Second-order bounds on the occupation of 2a″ in nitroxyl

Nitroxyl, HNO, lies in the yz plane, with z pointing from N to O and H on the +y side. It has N–H = 1.07 Å, N–O = 1.20 Å and ∠HNO = 109°. Ĥ is the Coulomb Hamiltonian of 8 electrons (8 more are frozen) in 8 orbitals: 5a′² 6a′² 1a″² 7a′² of Hartree–Fock (RHF) in cc-pVDZ, and the span of their 4 most occupied MP2 natural virtuals. Its rounded integrals define a finite-basis problem, not the continuum one. Energies are in Eh, with totals counted from E(RHF) = −129.799 Eh. The Fock levels are 5a′ −0.738 (54% on O), 6a′ −0.659 (54% on O), 1a″ −0.591 (57% on O), 7a′ −0.417 (49% on O), 2a″ 0.210 (56% on N), 8a′ 0.703, 9a′ 0.888 (52% on N) and 10a′ 1.228. Percentages are uncertified weights of orbitals on atoms and, below, of vectors in excitations i → a of the RHF determinant (only the largest are listed).

ψ is the lowest of 924 ¹A′ states (in Cs), and A is the occupation of 2a″, the number of electrons in that orbital. Operators are projected on these states. Enclose ⟨A⟩ in ψ with a width quadratic in the error of the trial states φ: configuration interaction truncated by excitation rank. A sharp floor under the second level may be used. Bounds are rounded outwards. Widths are taken from the printed bounds; other table entries, intermediate steps and diagnostics use unrounded values.

As exceptions, shares of the width and ratios quoted in the text come from the printed numbers. The bound s on the sine of φ's angle to ψ is rounded up.

The one-electron matrix of A has the rounded eigenvalues 0 (×7), 1. Filling the unrounded ones from either end with 4 pairs gives A₋ = 0 ≤ A ≤ A₊ = 2. The second ¹A′ level (90% 7a′² → 2a″²), rounded down, is β = 0.235. A verified Cholesky factorization of Ĥ − β plus a rank-one term proves that only ψ lies below it (this step needs the whole matrix, and is not timed below). Let E and a be the means in φ, r = (Ĥ − E)φ, σ = ‖r‖ and f = (A − a)φ. By Temple and Eckart, the sine of φ's angle to ψ is at most s = σ/√(σ² + (β − E)²).

For x ⊥ φ, subtracting [Ĥ, |x⟩⟨φ| − |φ⟩⟨x|] from A leaves ⟨A⟩ unchanged since ψ is an eigenstate (the hypervirial theorem). In φ, the mean becomes a′ = a − 2⟨r, x⟩ and the spread ρ = ‖f − Kx‖, where K is Ĥ − E projected off φ. Splitting ψ along and across φ then puts ⟨A⟩ between a′ ∓ 2sρ + s²(A∓ − a′ ∓ 2σ‖x‖), and solving Kx ≈ f removes the term linear in s.

CISDTQ5 has E = −0.1231 and σ = 0.02166, so s = 0.02166/√(0.02166² + 0.3581²) ≈ 0.0604. It has a = 0.08022, ‖f‖ = 0.3716 and ⟨r, f⟩ = 0. On f, K has mean 1.2475 and root mean square 1.3956, so the best multiple is x = (1.2475/1.3956²) f = 0.641 f, with ρ = 0.3716×√(1 − (1.2475/1.3956)²) ≈ 0.167. With x minimizing ρ among m vectors f, Kf, …:
m | ms | ρ | ‖x‖ | a′ | 2sρ | lower | upper
0 | – | 0.372 | 0 | 0.08022 | 0.0449 | 0.035 | 0.133
1 | 11 | 0.167 | 0.238 | 0.08022 | 0.0201 | 0.059 | 0.108
2 | 29 | 0.0865 | 0.333 | 0.08066 | 0.0104 | 0.069 | 0.099
4 | 44 | 0.0344 | 0.379 | 0.08030 | 0.00415 | 0.075 | 0.092
8 | 63 | 0.00791 | 0.406 | 0.08035 | 0.000955 | 0.0790 | 0.0884
16 | 92 | 0.000182 | 0.409 | 0.08035 | 2.20×10⁻⁵ | 0.0799 | 0.0875

At m = 16 the bounds are 0.08035 − 2.20×10⁻⁵ − 0.00364×(0.080 + 0.018) and 0.08035 + 2.20×10⁻⁵ + 0.00364×(1.920 + 0.018). The two terms in ρ are then 0.58% of the width, against 92% at m = 0. The last x is 67% 1a″² → 2a″² and 24% 7a′² → 2a″², and its largest contributions to a′ − a are 1.5×10⁻⁵ (5a′ 6a′² 1a″² 7a′ → 2a″² 8a′ 9a′² 10a′), 1.5×10⁻⁵ (6a′² 1a″² 7a′² → 2a″² 9a′² 10a′²) and 1.5×10⁻⁵ (5a′² 6a′ 1a″² 7a′ → 2a″² 8a′² 9a′ 10a′).

Diagonalization gives 0.08038, from which these errors are counted. Each row uses the first m within 15% of its best width, and the last column divides its width by 0.0804, the distance from RHF's 0 to the uncertified true 0.0804 (A₋ or A₊ marks a bound no better than that):
φ | dimension | σ | s | error of a | of the last a′ | width at m = 0 | m used | lower | upper | relative width
RHF | 1 | 0.525 | 0.913 | −0.080 | −0.080 | 1.7 | 0 | A₋ | 1.7 | 21
CISD | 87 | 0.162 | 0.419 | −0.011 | −0.0032 | 0.70 | 4 | 0.01 | 0.47 | 5.7
CISDT | 299 | 0.154 | 0.401 | −0.0098 | −0.0028 | 0.66 | 8 | 0.03 | 0.42 | 4.9
CISDTQ | 625 | 0.0286 | 0.0797 | −0.00029 | −5.1×10⁻⁵ | 0.14 | 16 | 0.079 | 0.093 | 0.17
CISDTQ5 | 837 | 0.0217 | 0.0604 | −0.00015 | −2.6×10⁻⁵ | 0.098 | 16 | 0.0799 | 0.0875 | 0.095
CISDTQ56 | 913 | 0.00264 | 0.00736 | −1.8×10⁻⁶ | −2.5×10⁻⁷ | 0.012 | 16 | 0.08037 | 0.08049 | 0.0015

For RHF the commutator gains less than 15%. From CISD to CISDTQ56, s falls 57-fold, the plain width 58-fold and the corrected one 3800-fold. The largest changes of occupation from RHF are 1a″ −0.074, 7a′ −0.024, 2a″ +0.080, 8a′ +0.020 and 9a′ +0.020 (uncertified).

Changing N–O from 1.20 Å, with new orbitals, CISDTQ56 gives:
N–O | RHF | range | s | m | ρ | a′ | lower | upper
1.00 Å | 0 | [0, 2] | 0.0024 | 16 | 1.8×10⁻⁵ | 0.044934 | 0.044933 | 0.044946
1.40 Å | 0 | [0, 2] | 0.017 | 16 | 0.00079 | 0.13642 | 0.13635 | 0.13698
1.60 Å | 0 | [0, 2] | 0.025 | 16 | 0.0010 | 0.2064 | 0.2062 | 0.2076
1.90 Å | 0 | [0, 2] | 0.012 | 16 | 6.0×10⁻⁵ | 0.03149 | 0.03148 | 0.03174

So ⟨A⟩ is higher at 1.60 Å than at any other value shown.